Choosing operators to bound an observable: 5 electrons in 5 orbitals of BeN at 1.23 Å

BeN, with its nuclei 1.23 Å apart along z. We keep 5 electrons in 5 localized ROHF/cc-pVDZ orbitals of the doublet, and freeze the other 6. Filled in the mean field: 1 = σ(Be–N), 2 = πx(Be–N). Half filled: 3 = πy(Be–N). Empty: 4 = πx*(Be–N), 5 = σ*(Be–N).

Let a_p and b_p remove an up and a down electron from orbital p, and E_pq = a_p†a_q + b_p†b_q. Then H = Σ h_pq E_pq + ½ Σ (pq|rs) (E_pq E_rs − δ_qr E_ps) is defined by these rounded integrals, with h_pq = h_qp and (pq|rs) = (qp|rs) = (rs|pq). Any others are set to zero. That can drop small repulsion integrals. With that and the rounding, this H is only a model of the active space. Energies are in millihartree.
h11 = −3242, h22 = −2333, h33 = −2422, h44 = −1726, h55 = −1452, h15 = 385, h24 = 473
(11|11) = 726, (11|22) = 560, (11|33) = 588, (11|44) = 459, (11|55) = 466, (22|22) = 502, (22|33) = 477, (22|44) = 423, (22|55) = 397, (33|33) = 550, (33|44) = 404, (33|55) = 409, (44|44) = 400, (44|55) = 355, (55|55) = 357
(12|12) = 100, (13|13) = 107, (14|14) = 35, (15|15) = 76, (23|23) = 23, (24|24) = 116, (25|25) = 31, (34|34) = 12, (35|35) = 30, (45|45) = 32
(11|15) = −136, (11|24) = −144, (22|15) = −80, (22|24) = −114, (33|15) = −93, (33|24) = −117, (44|15) = −55, (44|24) = −61, (55|15) = −56, (55|24) = −56
(12|14) = −42, (12|45) = 47, (13|35) = −7, (14|25) = 20, (14|45) = −15, (15|24) = 72, (23|34) = −9, (25|45) = 6

E₀ is the lowest energy of this finite-basis H for 5 electrons with total spin 1/2. ⟨H⟩ is linear in the moments γ_pq = ⟨E_pq⟩ and Γ(pq|rs) = ⟨E_pq E_rs⟩ − δ_qr γ_ps, the spin-free one- and two-electron reduced density matrices (RDMs). As H is real, we can take the state to be real, with γ_pq = γ_qp and Γ(pq|rs) = Γ(rs|pq) = Γ(qp|sr). Minimizing ⟨H⟩ over all values of the moments that meet a chosen set of necessary conditions is a semidefinite program, and gives a lower bound (the variational 2-RDM method, or bootstrap).

Our operators are the excitations E_pq, the triplet excitations M_pq = √6 b_p†a_q, the singlet pairs S_pq = b_q a_p + b_p a_q, the triplet pairs T_pq = √6 a_q a_p, the hole pairs S† and T†, and c_p = √2 a_p and c†. The square roots only clear fractions. Averaging a state over all directions of its spin leaves γ and Γ unchanged, so we always do so, for trial states too. Then γ and Γ determine the averages of our operators' products. Normal ordering gives
⟨E_pq†E_rs⟩ = δ_pr γ_qs + Γ(qp|rs)
⟨M_pq†M_rs⟩ = 3δ_pr γ_qs − Γ(qp|rs) − 2Γ(qs|rp)
⟨S_pq†S_rs⟩ = Γ(pr|qs) + Γ(ps|qr)
⟨T_pq†T_rs⟩ = Γ(pr|qs) − Γ(ps|qr)
For holes, add 2δ_pq w_rs + 2δ_rs w_pq − δ_ps w_rq − δ_rq w_ps to each Γ(pq|rs), where w = δ − γ.

The N-representability conditions that we impose are:
- Sum rules, two for the number of electrons and one for the total spin: Σ γ_pp = 5, Σ_r Γ(pq|rr) = 4γ_pq and Σ Γ(pq|qp) = −4.
- Box bounds: 0 ≤ γ_pp ≤ 2, 0 ≤ Γ(pp|qq) ≤ 4, and any other γ is within ±1 and Γ within ±2.
- ⟨A†A⟩ ≥ 0 for each single operator A above.
- The square O†O has ⟨O†O⟩ ≥ 0 for every real combination O of the operators in a chosen basis, so that their moment matrix ⟨A†B⟩ is positive semidefinite. It has a block for each type of operator, and the constant 1 counts as type E. Complete blocks give the P (S, T), Q (S†, T†) and G (E, M) conditions.

This H is small enough to diagonalize, so we do that first. To make a trial state, we take the main kets of the exact lowest state, and optimize and round their amplitudes. This trial state, which we don't normalize, gives an upper bound. In its kets, pq creates the singlet pair a_p†b_q† + a_q†b_p†, pp creates a_p†b_p†, and a lone p creates a_p†.
ψ = 200|11 22 3⟩ − 31|11 44 3⟩ − 8|11 34 2⟩ − 6|22 55 3⟩ − 5|11 55 3⟩ − 5|15 24 3⟩ + 4|12 45 3⟩ − 3|22 44 3⟩ − 2|22 35 1⟩ + 2|44 55 3⟩
Its energy is U ≈ −8335.040, and its correlation energy, counted from its first ket, is 31. The orbitals hold 1.99, 1.94, 1.00, 0.06 and 0.01 electrons. By the gap we mean U minus the lower bound, and by a gain or loss a rise or fall of the lower bound. We also solve with complete blocks beforehand, and use that bound and E₀ to judge our progress and decide when to stop.

We want to bound X = γ55 in the lowest state with this number and spin. It is the number of electrons in orbital 5, and is 0.0092 in ψ. That lowest state has ⟨H⟩ ≤ U, so we add that to the conditions, and find the least and the greatest X that they allow. We start from the 68 operators that come nearest to annihilating ψ, add 5 by a greedy search for the energy's bound, and drop 39 that add little to it. That gives this basis:
Block E: E12, E14, E15, E21, E24, E25, E42, E44, E45, E54, E55
Block M: M11, M12, M14, M15, M22, M24, M25, M33, M41, M44, M51, M55
Block S: S15, S22, S24, S33, S44, S55
Block S†: S11†, S15†, S22†, S24†, S33†

We first find the interval that complete blocks allow, so that we can stop if ours gets nearly as narrow. At each step we look for single operators or groups of up to three that would rule out the solution at either end, and shortlist them by cheap estimates that use ψ. We try each candidate by solving for both ends again, and keep the one that narrows the interval most per operator. Those that we show or work through are picked afterwards: the winner, the best for each end and for the energy, and a sample that favours the better ones. We give each with the lowest eigenvalue that its block would have at each end's solution, and with what it would gain for the energy's own lower bound. The ends are rounded outwards, and their rises and falls follow from the rounded ends. Choices are made before rounding, and ties or very near ties are broken arbitrarily. Gains, losses and computed bounds follow from the rounded gaps, so a very small gain or loss shows as zero. Moments, matrix entries, weights and other diagnostics are each rounded from unrounded values, so they can disagree in the last digits, or show as zero when small. Numbers are computed in floating point unless they are called proved. Proved bounds are also rounded outwards, and the proof rounds U up. By the minimizer we mean the optimal moments, taken near their analytic centre if they aren't unique.

Step 1. Now 0.0001 ≤ X ≤ 0.1143, and the gap is 26.70. We try 23 candidates, and show 8.
The solution with the least X has γ55 = 0.000 (0.009 in ψ). For A = M45 and B = M12,
⟨A†A⟩ = 3γ55 − 2Γ(44|55) − Γ(45|54) = 0
⟨A†B⟩ = −Γ(12|54) − 2Γ(14|52) = 0.00089, ⟨B†B⟩ = 3γ22 − 2Γ(11|22) − Γ(12|21) = 0.0047
So O = A − 0.2B has ⟨O†O⟩ = −0.00017, against 0.011 in ψ.
add | eigenvalue at the least X | at the greatest | rise of the least X | fall of the greatest | gain for the energy
1 | −0.0014 | −0.0052 | 0.0000 | 0.0014 | 0.07
E22 | −0.0013 | −0.014 | 0.0000 | 0.0008 | 0.00
E41 | −0.00044 | −0.054 | 0.0000 | 0.0071 | 1.37
M42 | −0.15 | −0.32 | 0.0009 | 0.0214 | 8.32
M45 | −0.00021 | −0.0069 | 0.0000 | 0.0003 | 0.02
M52 | −0.00043 | −0.37 | 0.0000 | 0.0314 | 7.60
S11 | −0.0035 | −0.077 | 0.0000 | 0.0086 | 2.49
S12†, S45† | 0 | −0.15 | 0.0000 | 0.0080 | 1.41
We keep M52, which moves an electron from πx(Be–N) to σ*(Be–N) and flips its spin.

Step 2. Now 0.0001 ≤ X ≤ 0.0829, and the gap is 19.10. We try 22 candidates, and show 10.
The solution with the greatest X has Γ(15|15) = −0.248 (−0.06 in ψ; coefficient 76 in ⟨H⟩, counting every term with this moment), Γ(15|51) = −0.037 (0.00 in ψ; coefficient 76 in ⟨H⟩), Γ(15|24) = −0.27 (−0.14 in ψ; coefficient 144 in ⟨H⟩), γ11 = 1.96, γ22 = 1.78, γ55 = 0.083, Γ(15|42) = 0.05 and Γ(24|42) = 0.00. For O = E15 + 0.12 E51 + 0.1 E42,
⟨O†O⟩ = [γ55 + Γ(15|51)] + 0.0144[γ11 + Γ(15|51)] + 0.01[γ22 + Γ(24|42)] + 0.24Γ(15|15) + 0.2Γ(15|24) + 0.024Γ(15|42) = 0.046 + 0.028 + 0.018 − 0.060 − 0.054 + 0.001 = −0.021, against 0.018 in ψ.
add | at the least | at the greatest | rise | fall | energy
E11 | −0.0014 | −0.016 | 0.0000 | 0.0022 | 0.40
E11, E33, E51 | −0.0062 | −0.14 | 0.0000 | 0.0250 | 5.66
E22, E33, E51 | −0.0082 | −0.14 | 0.0000 | 0.0250 | 5.70
E32, E34 | −0.093 | −0.025 | 0.0001 | 0.0001 | 0.31
E51 | −0.00017 | −0.057 | 0.0000 | 0.0206 | 4.97
M42 | −0.15 | −0.14 | 0.0011 | 0.0097 | 5.07
M45 | −0.00026 | −0.00028 | 0.0000 | 0.0000 | 0.13
S11 | −0.0036 | −0.070 | 0.0000 | 0.0042 | 0.56
S23†, S34† | −0.13 | −0.072 | 0.0003 | 0.0022 | 1.46
S44†, S55† | −0.048 | −0.15 | 0.0001 | 0.0106 | 1.07
We keep E51, which moves an electron from σ(Be–N) to σ*(Be–N).

Step 3. Now 0.0001 ≤ X ≤ 0.0623, and the gap is 14.13. We try 20 candidates, and show 9.
The solution with the greatest X has Γ(23|34) = 0.28 (0.05 in ψ; coefficient −18 in ⟨H⟩), Γ(24|24) = −0.381 (−0.30 in ψ; coefficient 116 in ⟨H⟩), γ22 = 1.82, γ33 = 1.05, γ44 = 0.088, Γ(22|44) = 0.012, Γ(24|33) = 0.07, Γ(24|42) = 0.012 and Γ(33|33) = 0.12. For O = M24 + 0.2 M33 − 0.2 M42,
⟨O†O⟩ = [3γ44 − 2Γ(22|44) − Γ(24|42)] + 0.04[3γ33 − 3Γ(33|33)] + 0.04[3γ22 − 2Γ(22|44) − Γ(24|42)] − 0.32[2Γ(23|34) + Γ(24|33)] + 1.2Γ(24|24) = 0.228 + 0.112 + 0.217 − 0.202 − 0.457 = −0.102, against 0.10 in ψ.
add | at the least | at the greatest | rise | fall | energy
E22 | −0.0014 | −0.0059 | 0.0000 | 0.0009 | 0.23
E23, E43 | −0.13 | 0 | 0.0002 | 0.0000 | 0.21
E32, E34 | −0.093 | −0.016 | 0.0002 | 0.0001 | 0.58
E41 | −0.00082 | −0.018 | 0.0000 | 0.0019 | 1.23
E52 | −0.000022 | −0.035 | 0.0000 | 0.0034 | 0.93
M21 | −0.0017 | −0.039 | 0.0000 | 0.0010 | 0.13
M42 | −0.15 | −0.20 | 0.0015 | 0.0173 | 6.25
M45 | −0.00047 | −0.00013 | 0.0000 | 0.0000 | 0.11
S23†, S34† | −0.13 | −0.083 | 0.0004 | 0.0028 | 1.73
We keep M42, which moves an electron from πx(Be–N) to πx*(Be–N) and flips its spin.

Step 4. Now 0.0016 ≤ X ≤ 0.0450, and the gap is 7.88. We try 19 candidates, and show 7.
The solution with the greatest X has Γ(15|33) = 0.22 (0.01 in ψ; coefficient −186 in ⟨H⟩). For A = E15, B = E33, C = E42 and D = E51,
⟨A†A⟩ = γ55 + Γ(15|51) = 0.033
⟨A†B⟩ = Γ(15|33) = 0.222, ⟨B†B⟩ = γ33 + Γ(33|33) = 1.42
⟨A†C⟩ = Γ(15|24) = −0.19, ⟨B†C⟩ = Γ(24|33) = 0.08, ⟨C†C⟩ = γ22 + Γ(24|42) = 1.78
⟨A†D⟩ = Γ(15|15) = −0.15, ⟨B†D⟩ = Γ(15|33) = 0.22, ⟨C†D⟩ = Γ(15|42) = 0.05, ⟨D†D⟩ = γ11 + Γ(15|51) = 1.96
So O = A − 0.2B + 0.1C + 0.1D has ⟨O†O⟩ = −0.041, against 0.048 in ψ.
add | at the least | at the greatest | rise | fall | energy
1 | −0.0013 | −0.017 | 0.0000 | 0.0041 | 0.82
E33 | −0.0021 | −0.053 | 0.0001 | 0.0062 | 1.21
M45 | −0.0035 | −0.0023 | 0.0000 | 0.0002 | 0.00
M54 | −0.00011 | −0.0082 | 0.0000 | 0.0005 | 0.13
S44† | −0.022 | −0.032 | 0.0002 | 0.0034 | 0.72
T14, T25 | −0.0022 | 0.0016 | 0.0001 | 0.0000 | 0.24
T14, T25, T45 | −0.0033 | −0.016 | 0.0001 | 0.0004 | 0.28
We keep E33, which counts the electrons in πy(Be–N).

Step 5. Now 0.0017 ≤ X ≤ 0.0388, and the gap is 6.67. We try 19 candidates, and show 6.
The solution with the greatest X has Γ(22|22) = 1.74 (1.93 in ψ) and Γ(14|14) = −0.12 (−0.03 in ψ; coefficient 35 in ⟨H⟩). For A = S11†, B = S22† and C = S44†,
⟨A†A⟩ = 4 − 4γ11 + 2Γ(11|11) = 0.032
⟨A†B⟩ = 2Γ(12|12) = −0.042, ⟨B†B⟩ = 4 − 4γ22 + 2Γ(22|22) = 0.19
⟨A†C⟩ = 2Γ(14|14) = −0.24, ⟨B†C⟩ = 2Γ(24|24) = −0.60, ⟨C†C⟩ = 4 − 4γ44 + 2Γ(44|44) = 3.86
So O = A + 0.6B + 0.2C has ⟨O†O⟩ = −0.036, against 0.041 in ψ.
add | at the least | at the greatest | rise | fall | energy
E52 | −0.000062 | −0.014 | 0.0000 | 0.0016 | 0.07
M21 | −0.00016 | −0.011 | 0.0000 | 0.0006 | 0.11
S44† | −0.020 | −0.041 | 0.0002 | 0.0042 | 0.95
S44†, S55† | −0.022 | −0.088 | 0.0003 | 0.0088 | 1.77
S55† | −0.0014 | −0.037 | 0.0000 | 0.0048 | 0.83
T14, T25, T45 | −0.0038 | −0.010 | 0.0001 | 0.0004 | 0.19
We keep S55†, which puts a singlet pair into σ*(Be–N).

Step 6. Now 0.0017 ≤ X ≤ 0.0340, and the gap is 5.84. We try 18 candidates, and show 7.
The solution with the least X has Γ(22|55) = 0.000 (0.010 in ψ) and Γ(25|52) = 0.000 (−0.008 in ψ; coefficient 31 in ⟨H⟩). For A = T25, B = T45 and C = T14,
⟨A†A⟩ = Γ(22|55) − Γ(25|52) = 0.0005
⟨A†B⟩ = Γ(24|55) − Γ(25|54) = −0.0028, ⟨B†B⟩ = Γ(44|55) − Γ(45|54) = 0
⟨A†C⟩ = Γ(12|45) − Γ(15|42) = −0.023, ⟨B†C⟩ = Γ(14|45) − Γ(15|44) = 0.006, ⟨C†C⟩ = Γ(11|44) − Γ(14|41) = 0.17
So O = A + 0.6B + 0.1C has ⟨O†O⟩ = −0.0050, against 0.010 in ψ.
add | at the least | at the greatest | rise | fall | energy
E52 | −0.000069 | −0.013 | 0.0000 | 0.0017 | 0.10
M21, M54 | −0.00022 | −0.011 | 0.0000 | 0.0007 | 0.14
M45, M54 | −0.0042 | −0.010 | 0.0001 | 0.0007 | 0.12
S11 | −0.0039 | −0.023 | 0.0001 | 0.0012 | 0.43
S44† | −0.020 | −0.039 | 0.0003 | 0.0040 | 0.94
T14, T25, T45 | −0.0038 | −0.0076 | 0.0001 | 0.0002 | 0.13
T15, T24 | −0.0015 | −0.0086 | 0.0000 | 0.0009 | 0.30
We keep S44†, which puts a singlet pair into πx*(Be–N).

Step 7. Now 0.0020 ≤ X ≤ 0.0300, and the gap is 4.90. We try 16 candidates, and show 8.
The solution with the greatest X has Γ(25|52) = −0.029 (−0.008 in ψ; coefficient 31 in ⟨H⟩), Γ(25|25) = −0.142 (−0.05 in ψ; coefficient 31 in ⟨H⟩), γ22 = 1.89 and γ55 = 0.030. For O = E25 + 0.1 E52,
⟨O†O⟩ = [γ55 + Γ(25|52)] + 0.01[γ22 + Γ(25|52)] + 0.2Γ(25|25) = 0.0010 + 0.0186 − 0.0284 = −0.0088, against 0.011 in ψ.
add | at the least | at the greatest | rise | fall | energy
E11 | −0.00071 | −0.0082 | 0.0000 | 0.0002 | 0.04
E41 | −0.00027 | −0.0022 | 0.0000 | 0.0006 | 0.12
E52 | −0.00010 | −0.011 | 0.0000 | 0.0019 | 0.11
M21 | −0.00027 | −0.0045 | 0.0000 | 0.0004 | 0.08
M45 | −0.0035 | −0.00017 | 0.0001 | 0.0000 | 0.09
M45, M54 | −0.0046 | −0.0067 | 0.0001 | 0.0004 | 0.14
S11 | −0.0019 | −0.014 | 0.0001 | 0.0009 | 0.35
T25, T45 | −0.0026 | −0.0030 | 0.0001 | 0.0000 | 0.00
We keep E52, which moves an electron from πx(Be–N) to σ*(Be–N).

Step 8. Now 0.0020 ≤ X ≤ 0.0281, and the gap is 4.79. We try 15 candidates, and show 8.
The solution with the greatest X has Γ(25|25) = −0.125 (−0.05 in ψ; coefficient 31 in ⟨H⟩), Γ(35|35) = −0.0192 (0.000 in ψ; coefficient 30 in ⟨H⟩), Γ(15|15) = −0.102 (−0.06 in ψ; coefficient 76 in ⟨H⟩), Γ(11|11) = 1.97, Γ(12|12) = 0.01, Γ(13|13) = 0.00, Γ(22|22) = 1.83, Γ(23|23) = 0.01, Γ(33|33) = 0.093 and Γ(55|55) = 0.0126. For O = S55 + 0.2 S33 + 0.07 S22 + 0.05 S11,
⟨O†O⟩ = 2Γ(55|55) + 0.08Γ(33|33) + 0.0098Γ(22|22) + 0.005Γ(11|11) + 0.8Γ(35|35) + 0.28Γ(25|25) + 0.2Γ(15|15) + 0.056Γ(23|23) + 0.04Γ(13|13) + 0.014Γ(12|12) = 0.0604 (diagonal) − 0.0701 (cross terms) = −0.0097, against 0.0095 in ψ.
add | at the least | at the greatest | rise | fall | energy
1 | −0.00032 | −0.0066 | 0.0000 | 0.0002 | 0.05
E11 | −0.00038 | −0.0070 | 0.0000 | 0.0002 | 0.04
E31, E35 | −0.00028 | −0.0095 | 0.0000 | 0.0003 | 0.05
M21 | −0.00026 | −0.0058 | 0.0000 | 0.0005 | 0.08
M45 | −0.0035 | −0.0041 | 0.0001 | 0.0001 | 0.10
S11 | −0.0019 | −0.014 | 0.0001 | 0.0010 | 0.36
T14, T25 | −0.0036 | −0.0028 | 0.0002 | 0.0001 | 0.41
T14, T25, T45 | −0.0047 | −0.0077 | 0.0002 | 0.0003 | 0.43
We keep S11, which takes a singlet pair from σ(Be–N).

Step 9. Now 0.0021 ≤ X ≤ 0.0271, and the gap is 4.43. We try 14 candidates, and show 8.
The solution with the least X has Γ(22|55) = 0.001 (0.010 in ψ) and Γ(25|52) = −0.001 (−0.008 in ψ; coefficient 31 in ⟨H⟩). For A = T45 and B = T25,
⟨A†A⟩ = Γ(44|55) − Γ(45|54) = 0
⟨A†B⟩ = Γ(24|55) − Γ(25|54) = −0.0032, ⟨B†B⟩ = Γ(22|55) − Γ(25|52) = 0.0012
So O = A + 0.8B has ⟨O†O⟩ = −0.0044, against 0.014 in ψ.
add | at the least | at the greatest | rise | fall | energy
1 | −0.000024 | −0.0055 | 0.0000 | 0.0002 | 0.06
E41 | −0.00024 | −0.0018 | 0.0000 | 0.0006 | 0.10
M21 | −0.00028 | −0.0052 | 0.0000 | 0.0004 | 0.08
M54 | −0.00013 | −0.0062 | 0.0000 | 0.0001 | 0.02
S23†, S34† | −0.0085 | −0.018 | 0.0000 | 0.0006 | 0.14
T14, T25 | −0.0036 | −0.00012 | 0.0002 | 0.0000 | 0.38
T15, T24 | −0.0026 | −0.0076 | 0.0001 | 0.0008 | 0.57
T25, T45 | −0.0026 | 0.0009 | 0.0000 | 0.0000 | 0.00
We keep E41, which moves an electron from σ(Be–N) to πx*(Be–N).

Step 10. Now 0.0021 ≤ X ≤ 0.0265, and the gap is 4.33. We try 13 candidates, and show 8.
The solution with the greatest X has Γ(11|22) = 3.75 (3.88 in ψ) and Γ(12|21) = −1.85 (−1.93 in ψ; coefficient 100 in ⟨H⟩). For A = T12† and B = T45†,
⟨A†A⟩ = 6 − 3γ11 − 3γ22 + Γ(11|22) − Γ(12|21) = 0.0013
⟨A†B⟩ = Γ(14|25) − Γ(15|24) = 0.19, ⟨B†B⟩ = 6 − 3γ44 − 3γ55 + Γ(44|55) − Γ(45|54) = 5.74
So O = A − 0.03B has ⟨O†O⟩ = −0.0049, against 0.00065 in ψ.
add | at the least | at the greatest | rise | fall | energy
E13, E53 | −0.00043 | −0.0038 | 0.0000 | 0.0003 | 0.18
M45 | −0.0030 | −0.0038 | 0.0001 | 0.0001 | 0.10
M54 | −0.00015 | −0.0056 | 0.0000 | 0.0001 | 0.02
S23†, S34† | −0.0085 | −0.020 | 0.0000 | 0.0006 | 0.14
T14, T25 | −0.0035 | −0.00062 | 0.0002 | 0.0000 | 0.40
T14, T25, T45 | −0.0047 | −0.0061 | 0.0002 | 0.0001 | 0.41
T15, T24 | −0.0024 | −0.0074 | 0.0001 | 0.0007 | 0.54
T12†, T45† | 0.0002 | −0.0048 | 0.0000 | 0.0001 | 0.06
We keep T15 and T24.

Step 11. Now 0.0022 ≤ X ≤ 0.0258, and the gap is 3.79. We try 13 candidates, and show 6.
The solution with the greatest X has Γ(23|34) = 0.16 (0.05 in ψ; coefficient −18 in ⟨H⟩) and γ33 = 1.04 (1.00 in ψ). For A = S23† and B = S34†,
⟨A†A⟩ = 2 − γ22 − γ33 + Γ(22|33) + Γ(23|32) = 0
⟨A†B⟩ = −γ24 + Γ(23|34) + Γ(24|33) = 0.156, ⟨B†B⟩ = 2 − γ33 − γ44 + Γ(33|44) + Γ(34|43) = 0.97
So O = A − 0.2B has ⟨O†O⟩ = −0.024, against 0.047 in ψ.
add | at the least | at the greatest | rise | fall | energy
E22 | −0.00011 | −0.0066 | 0.0000 | 0.0002 | 0.07
M21 | −0.00021 | −0.0035 | 0.0000 | 0.0003 | 0.03
S14, S25, S45 | −0.00092 | 0 | 0.0001 | 0.0000 | 0.03
S23†, S34† | −0.0086 | −0.024 | 0.0001 | 0.0008 | 0.23
T14, T25 | −0.0035 | −0.0014 | 0.0002 | 0.0000 | 0.17
T12†, T45† | −0.00069 | −0.0045 | 0.0000 | 0.0001 | 0.06
We keep S23† and S34†.

We have added 13 operators. We stop here, because little is left to gain in this way. A greedy search for the energy's bound, in which we allow larger groups, would have added E22, E33, E51, E52, M42, M52, S11, S23†, S34†, S44†, S55†, T15 and T24 instead.
basis | least X | greatest X | energy's gap
chosen for X | 0.0023 | 0.0250 | 3.56
chosen for the energy | 0.0023 | 0.0253 | 3.55
complete | 0.0025 | 0.0236 | 3.15

For a proof, we bound H + fX from below with our basis, where 1/|f| is about the multiplier of the energy condition at each end. The certificates, rounded to rational numbers and verified in exact arithmetic, prove that in every state with this number and spin:
⟨H⟩ + 1500X ≥ −8331.53, so ⟨H⟩ ≤ −8335.04 gives X ≥ 0.0023.
⟨H⟩ − 350X ≥ −8343.79, so ⟨H⟩ ≤ −8335.04 gives X ≤ 0.0250.
So we have proved 0.0023 ≤ X ≤ 0.0250 in the lowest state of this H with this number and spin. The exact state from our earlier diagonalization has X ≈ 0.0083.